An electron in a layer with a Coulomb-like wall potential, an electric field and a Robin wall: Temple and Lehmann bounds

In effective atomic units, H = −½ d²/dz² − 0.5/z + z acts in the 1D continuum region 0 < z < 2, with ψ = 0 at z = 0 and ∂ψ/∂z = −½ψ at z = 2. The electric force is 1, towards the left wall. Enclose E, the lowest level.

Bounds, including intermediate ones, are rounded outwards (lower ones down, upper ones up). Gaps and percentages come from the printed numbers.

If E < ρ ≤ E₂, the second level, then (H − E)(H − ρ) ≥ 0. That gives Temple's E ≥ ⟨H⟩ − variance/(ρ − ⟨H⟩) whenever ⟨H⟩ < ρ. A polynomial with one node whose local energy Hψ/ψ is proved to exceed 3.45 shows that E₂ does too. Rounding down, take ρ = 3.4.

Put z = 2x and write ψ = f(x). On 0 < x < 1,
  Hf = [−x f″ − (2 − 16x²)f]/(8x).
The measure is dx, and f needs f(0) = 0 and f′(1) = −f(1). The first three basis functions are
  f₁ = 3x − 2x²,  Hf₁ = −1/4 + ½x + 6x² − 4x³
  f₂ = 4x² − 3x³,  Hf₂ = −1 + (5/4)x + (3/4)x² + 8x³ − 6x⁴
  f₃ = 5x³ − 4x⁴,  Hf₃ = −(15/4)x + (19/4)x² + x³ + 10x⁴ − 8x⁵
i, j | ⟨fᵢ, fⱼ⟩ | ⟨fᵢ, Hfⱼ⟩ | ⟨Hfᵢ, Hfⱼ⟩
1, 1 | 4/5 | 43/40 | 2867/1680
1, 2 | 3/5 | 101/112 | 293/168
2, 2 | 17/35 | 243/280 | 7087/3360
1, 3 | 10/21 | 1291/1680 | 8257/5040
2, 3 | 17/42 | 667/840 | 21011/10080
3, 3 | 22/63 | 277/360 | 85537/36960

Alone, f₁ has ⟨H⟩ = 43/32 ≈ 1.3438 and variance 0.3275. Subtracting 0.3275/2.056 ≈ 0.1593 gives E ≥ 1.184.
The 2×2 secular equation 8960ε² − 42112ε + 37547 = 0 has roots 1.1959 and 3.5042 (rounded up), so E ≤ 1.1959. Lehmann's vector, which maximizes the Temple bound, is near
  f = 3f₁ − f₂ = 9x − 10x² + 3x³,
  Hf = 1/4 + (1/4)x + (69/4)x² − 20x³ + 6x⁴,
with ⟨H⟩ = 1437/1144 ≈ 1.256119 and variance 0.13640. Subtracting 0.13640/2.1439 ≈ 0.063622 gives E ≥ 1.1924.
The 3×3 secular equation 12800ε³ − 171280ε² + 575728ε − 465441 = 0 has roots 1.1959, 3.5015 and 8.6839 (rounded up), so E ≤ 1.1959. Lehmann's vector is near
  f = 10f₁ − 3f₂ − f₃ = 30x − 32x² + 4x³ + 4x⁴,
  Hf = 1/2 + 5x + 53x² − 65x³ + 8x⁴ + 8x⁵,
with ⟨H⟩ = 1471/1192 ≈ 1.23406 and variance 0.08789. Subtracting 0.08789/2.166 ≈ 0.04058 gives E ≥ 1.1934.

More polynomials close the gap, which is given relative to Δ = E₂ − E ≈ 2.26:
functions | Ritz upper | Temple with Ritz's vector | Lehmann lower | gap/Δ | seconds
1 | 1.35 | 1.18 | 1.18 | 0.075 | 0.002
2 | 1.1959 | 1.1802 | 1.1927 | 0.0014 | 0.002
3 | 1.1959 | 1.1801 | 1.1935 | 0.0011 | 0.003
4 | 1.19493 | 1.19366 | 1.19428 | 2.9e-4 | 0.005
6 | 1.1948694 | 1.1948648 | 1.1948672 | 9.7e-7 | 0.006
8 | 1.194869315872 | 1.194869315717 | 1.194869315810 | 2.7e-11 | 0.01

At ρ = 3.4, raising the lower bound from 1.1935 to 1.194869315810 closes 57% of the 3-function gap.

Local-energy bounds on the same level as the outer wall moves:
outer wall's z | lower | upper
1.4 | 1.1797 | 1.1798
1.8 | 1.1724 | 1.1725
2 | 1.1948 | 1.1949
2.6 | 1.2554 | 1.2555
Enlarging the cavity from 1.8 to 2 raises the level, which couldn't happen with ψ = 0 on that wall.